Charge transfer with three strictly correlated electrons on 7 sites of a face-centred cubic lattice

A finite lattice model has three electrons, at most one per site. With coordinates in units of 1/√2, the sites are A (0,0,0), B (2,0,2), C (1,1,2), D (1,0,3), E (0,1,3), F (2,1,3), G (1,2,3). The Coulomb pair energy 36/r is rounded to w = 36, 25, 21, 18, 16, 14 at squared distances r² = 1, 2, 3, 4, 5, 7. For 0 ≤ x ≤ 0.8 the mean occupations are ρ = A 0.8 − x, B 0.5, C 0.3, D 0.3, E x, F 0.5, G 0.6. A plan is a mixture of configurations (lists of occupied sites) with these means, and V(x) is the least mean repulsion of any plan.

The pair energies are
   B  C  D  E  F  G
A 18 21 16 16 14 14
B    36 36 21 36 21
C       36 36 36 36
D          36 36 25
E             25 36
F                36

Lower bounds. For a potential u on the sites, let c be the least of repulsion minus summed u over the 35 configurations. Averaging over a plan gives V(x) ≥ c + Σ u_i ρ_i(x), a line of slope u_E − u_A. Each u below is optimal at the stated x, and a configuration that attains c is in brackets.
1. At x = 0, u = (0, 27, 34, 29, 18, 38, 27) has c = 53 − 54 = −1 (ABG) and Σuρ = 67.6 + 18x, so V ≥ 66.6 + 18x.
2. At x = 0.8, u = (0, 27, 42, 42, 38, 42, 38) has c = 55 − 80 = −25 (ADG) and Σuρ = 82.5 + 38x, so V ≥ 57.5 + 38x.
3. Lines 1 and 2 cross at x ≈ 0.46, where u = (0, 27, 42, 31, 27, 40, 36) has c = 55 − 67 = −12 (ADG) and Σuρ = 77 + 27x, so V ≥ 65 + 27x.
4. Lines 1 and 3 cross at x ≈ 0.18, where u = (0, 27, 40, 29, 24, 38, 33) has c = 53 − 60 = −7 (ABG) and Σuρ = 73 + 24x, so V ≥ 66 + 24x.
5. Lines 2 and 3 cross at x ≈ 0.68, where u = (0, 27, 42, 33, 29, 42, 38) has c = 55 − 71 = −16 (ADG) and Σuρ = 79.8 + 29x, so V ≥ 63.8 + 29x.
6. Lines 3 and 4 cross at x ≈ 0.33, where u = (0, 27, 42, 31, 26, 40, 35) has c = 71 − 82 = −11 (ACF) and Σuρ = 76.4 + 26x, so V ≥ 65.4 + 26x.

Upper bounds. At both ends, and wherever the highest line changes, a plan attains it:
x = 0: 0.3 ABG + 0.3 ACF + 0.2 BDG + 0.1 ADF + 0.1 AFG costs 0.3·53 + 0.3·71 + 0.2·82 + 0.1·66 + 0.1·64 = 66.6.
Lines 1 and 4, x = 0.6/6 = 0.1: 0.3 ACF + 0.2 ABG + 0.2 BDG + 0.1 ADG + 0.1 AFG + 0.1 BEF costs 0.3·71 + 0.2·53 + 0.2·82 + 0.1·55 + 0.1·64 + 0.1·82 = 68.4.
Lines 4 and 6, x = 0.6/2 = 0.3: 0.3 ADG + 0.3 BEF + 0.2 BCG + 0.1 ACF + 0.1 AFG costs 0.3·55 + 0.3·82 + 0.2·93 + 0.1·71 + 0.1·64 = 73.2.
Lines 6 and 3, x = 0.4: 0.3 BEF + 0.2 ADG + 0.2 BCG + 0.1 AEF + 0.1 AFG + 0.1 CDG costs 0.3·82 + 0.2·55 + 0.2·93 + 0.1·55 + 0.1·64 + 0.1·97 = 75.8.
Lines 3 and 5, x = 1.2/2 = 0.6: 0.3 BEF + 0.3 CDG + 0.2 BEG + 0.1 AEF + 0.1 AFG costs 0.3·82 + 0.3·97 + 0.2·78 + 0.1·55 + 0.1·64 = 81.2.
Lines 5 and 2, x = 6.3/9 = 0.7: 0.3 BEG + 0.2 BEF + 0.2 CDG + 0.1 AEF + 0.1 CEF + 0.1 DFG costs 0.3·78 + 0.2·82 + 0.2·97 + 0.1·55 + 0.1·97 + 0.1·97 = 84.1.
x = 0.8: 0.4 BEG + 0.2 CEF + 0.1 BEF + 0.1 CDG + 0.1 DEF + 0.1 DFG costs 0.4·78 + 0.2·97 + 0.1·82 + 0.1·97 + 0.1·97 + 0.1·97 = 87.9.
Mixing neighbouring plans attains it in between, so V is exact throughout. Its greatest sag below its end-to-end chord is 1.45, and relative to that the largest gap was 172% with 2 lines, 32% with 3, 11% with 4 and 4.6% with 5.

At a kink two potentials are optimal, so their difference stops a combination of counts n from fluctuating:
x | slope | in every optimal plan
0.1 | 18 → 24 | n(CEG) = 1
0.3 | 24 → 26 | n(AB) = 1
0.4 | 26 → 27 | n(EG) = 1
0.6 | 27 → 29 | n(ABC) = 1
0.7 | 29 → 38 | n(DE) = 1
For any bias b between 29 and 38, V(x) − bx is least at x = 0.7.